Four estimates tested against bounds for the Bose–Hubbard model on an open chain of three sites

The bonds ⟨ij⟩ are 1–2, 2–3. N bosons have H = −Σ t(bᵢ†bⱼ + bⱼ†bᵢ) + Σ U nᵢ(nᵢ − 1)/2. On which side of the lowest eigenvalue E₀ do the usual estimates from three moments of a state φ fall?
  (a) N = 3; t = 1; U = 8; φ is spread over all configurations
  (b) N = 3; t = 1; U = 2; φ is spread over all configurations
  (c) N = 3; t = 1; U = −1; φ is built from a configuration of lowest energy

Bounds are rounded outwards (lower ones down, upper ones up), while estimates and Ritz values are rounded to the nearest. Percentages come from the rounded numbers as printed.

(a) Use the symmetric wavefunction ψ of the N positions, labelled by the sites' occupations. A hop from a site with n bosons then carries a factor n. No off-diagonal element is positive, so by Perron–Frobenius some ground state is nonnegative and has every symmetry. Up to the site permutation (1 3), the amplitudes (with their weights) are ψ₁ on 300 (2), ψ₂ on 210 (6), ψ₃ on 201 (6), ψ₄ on 120 (6), ψ₅ on 111 (6), ψ₆ on 030 (1). The weight w counts the configurations that share an amplitude, times N!/Π nᵢ!. H is symmetric for the squared norm Σ wψ², and ⟨H⟩ = Σ wψ(Hψ)/Σ wψ². On the amplitudes, H acts as
  (Hψ)₁ = 24ψ₁ − 3ψ₂
  (Hψ)₂ = −ψ₁ + 8ψ₂ − ψ₃ − 2ψ₄
  (Hψ)₃ = −ψ₂ + 8ψ₃ − 2ψ₅
  (Hψ)₄ = −2ψ₂ + 8ψ₄ − 2ψ₅ − ψ₆
  (Hψ)₅ = −2ψ₃ − 2ψ₄
  (Hψ)₆ = −6ψ₄ + 24ψ₆

φ = (1, 1, 1, 1, 1, 1) has Hφ = (21, 4, 5, 3, −4, 18) and H²φ = (492, 0, 44, 6, −16, 414). Its means of H, H² and H³ are 108/27, 1602/27, 29928/27, so its energy is η = 4, with variance σ² = 130/3 and third central moment κ = 4720/9. In the span of φ and Hφ, the Ritz values are η + y ± √(y² + σ²) with y = κ/(2σ²), here 392/39 ± √(55696/1521 + 130/3) ≈ 1.110, 18.993, and φ's squared overlap with the lower state is p = [1 + y/√(y² + σ²)]/2 ≈ 0.838.

For any positive ψ, the lowest level is a weighted average of the entry-by-entry ratios Hψ/ψ, as the overlap of ψ with that nonnegative ground state shows. So the least ratio is a lower bound (Barta), while ⟨H⟩ is an upper bound. ψ = (1, 5, 12, 13, 51, 4) gives Hψ = (9, 1, −11, −12, −50, 18), with ratios of about 9, 0.2, −0.92, −0.92, −0.98, 4.5. The least gives E₀ ≥ −50/51 ≥ −0.9804, and ⟨H⟩ = (18 + 30 − 792 − 936 − 15300 + 72)/(2 + 150 + 864 + 1014 + 15606 + 16) = −1409/1471 ≤ −0.9578.

Hence −0.9804 ≤ E₀ ≤ −0.9578, a gap of 2.4% of the trial energy's depth below the best unsymmetrized configuration (at 0). Numerically (uncertified) E₀ ≈ −0.9612, so the lower bound has 85% of the slack.

Set against that enclosure, the estimates from φ (with the Ritz values and p unrounded) are
  Weinstein, η − σ: −2.583, below E₀
  Temple, η − σ²/(β − η) with the upper Ritz value for β: 1.110, above E₀
  Davidson, which multiplies the lower Ritz value's gain on η by 2 − p: 0.643, above E₀
  connected moments, η − σ⁴/κ: 0.419, above E₀
Temple's formula has returned the lower Ritz value, an upper bound: it needs a β that is at most the second level.

(b) Now
  (Hψ)₁ = 6ψ₁ − 3ψ₂
  (Hψ)₂ = −ψ₁ + 2ψ₂ − ψ₃ − 2ψ₄
  (Hψ)₃ = −ψ₂ + 2ψ₃ − 2ψ₅
  (Hψ)₄ = −2ψ₂ + 2ψ₄ − 2ψ₅ − ψ₆
  (Hψ)₅ = −2ψ₃ − 2ψ₄
  (Hψ)₆ = −6ψ₄ + 6ψ₆

φ = (1, 1, 1, 1, 1, 1) has Hφ = (3, −2, −1, −3, −4, 0) and H²φ = (24, 0, 8, 6, 8, 18). Its means of H, H² and H³ are −54/27, 198/27, −204/27, so η = −2, with σ² = 10/3 and κ = 184/9. The Ritz values are 16/15 ± √(2116/225 + 10/3) ≈ −2.502, 4.636, and p ≈ 0.930.

ψ = (10, 27, 30, 42, 55, 30) gives Hψ = (−21, −70, −77, −110, −144, −72), with ratios of about −2.1, −2.59, −2.57, −2.62, −2.62, −2.4. The least gives E₀ ≥ −55/21 ≥ −2.6191, and ⟨H⟩ = (−420 − 11340 − 13860 − 27720 − 47520 − 2160)/(200 + 4374 + 5400 + 10584 + 18150 + 900) ≤ −2.6009.

Hence −2.6191 ≤ E₀ ≤ −2.6009, a gap of 0.70% of the trial energy's depth below the best unsymmetrized configuration (at 0). Numerically E₀ ≈ −2.6013, so the lower bound has 98% of the slack.

Set against that enclosure, the estimates from φ (with the Ritz values and p unrounded) are
  Weinstein: −3.826, below E₀
  Temple: −2.502, above E₀
  Davidson: −2.538, above E₀
  connected moments: −2.543, above E₀

(c) Now
  (Hψ)₁ = −3ψ₁ − 3ψ₂
  (Hψ)₂ = −ψ₁ − ψ₂ − ψ₃ − 2ψ₄
  (Hψ)₃ = −ψ₂ − ψ₃ − 2ψ₅
  (Hψ)₄ = −2ψ₂ − ψ₄ − 2ψ₅ − ψ₆
  (Hψ)₅ = −2ψ₃ − 2ψ₄
  (Hψ)₆ = −6ψ₄ − 3ψ₆

φ = (1, 0, 0, 0, 0, 0) has Hφ = (−3, −1, 0, 0, 0, 0) and H²φ = (12, 4, 1, 2, 0, 0). Its means of H, H² and H³ are −6/2, 24/2, −96/2, so η = −3, with σ² = 3 and κ = 6. The Ritz values are −2 ± √(1 + 3) ≈ −4.000, 0.000, and p ≈ 0.750.

ψ = (17, 15, 8, 22, 11, 50) gives Hψ = (−96, −84, −45, −124, −60, −282), with ratios of about −5.65, −5.6, −5.625, −5.64, −5.45, −5.64. The least gives E₀ ≥ −96/17 ≥ −5.6471, and ⟨H⟩ = (−3264 − 7560 − 2160 − 16368 − 3960 − 14100)/(578 + 1350 + 384 + 2904 + 726 + 2500) = −2634/469 ≤ −5.6162.

Hence −5.6471 ≤ E₀ ≤ −5.6162, a gap of 1.2% of the trial energy's depth below the best unsymmetrized configuration (at −3). Numerically E₀ ≈ −5.6168, so the lower bound has 98% of the slack.

Set against that enclosure, the estimates from φ (with the Ritz values and p unrounded) are
  Weinstein: −4.732, above E₀
  Temple: −4.000, above E₀
  Davidson: −4.250, above E₀
  connected moments: −4.500, above E₀
Weinstein's interval η ± σ always holds some level, but here not the lowest.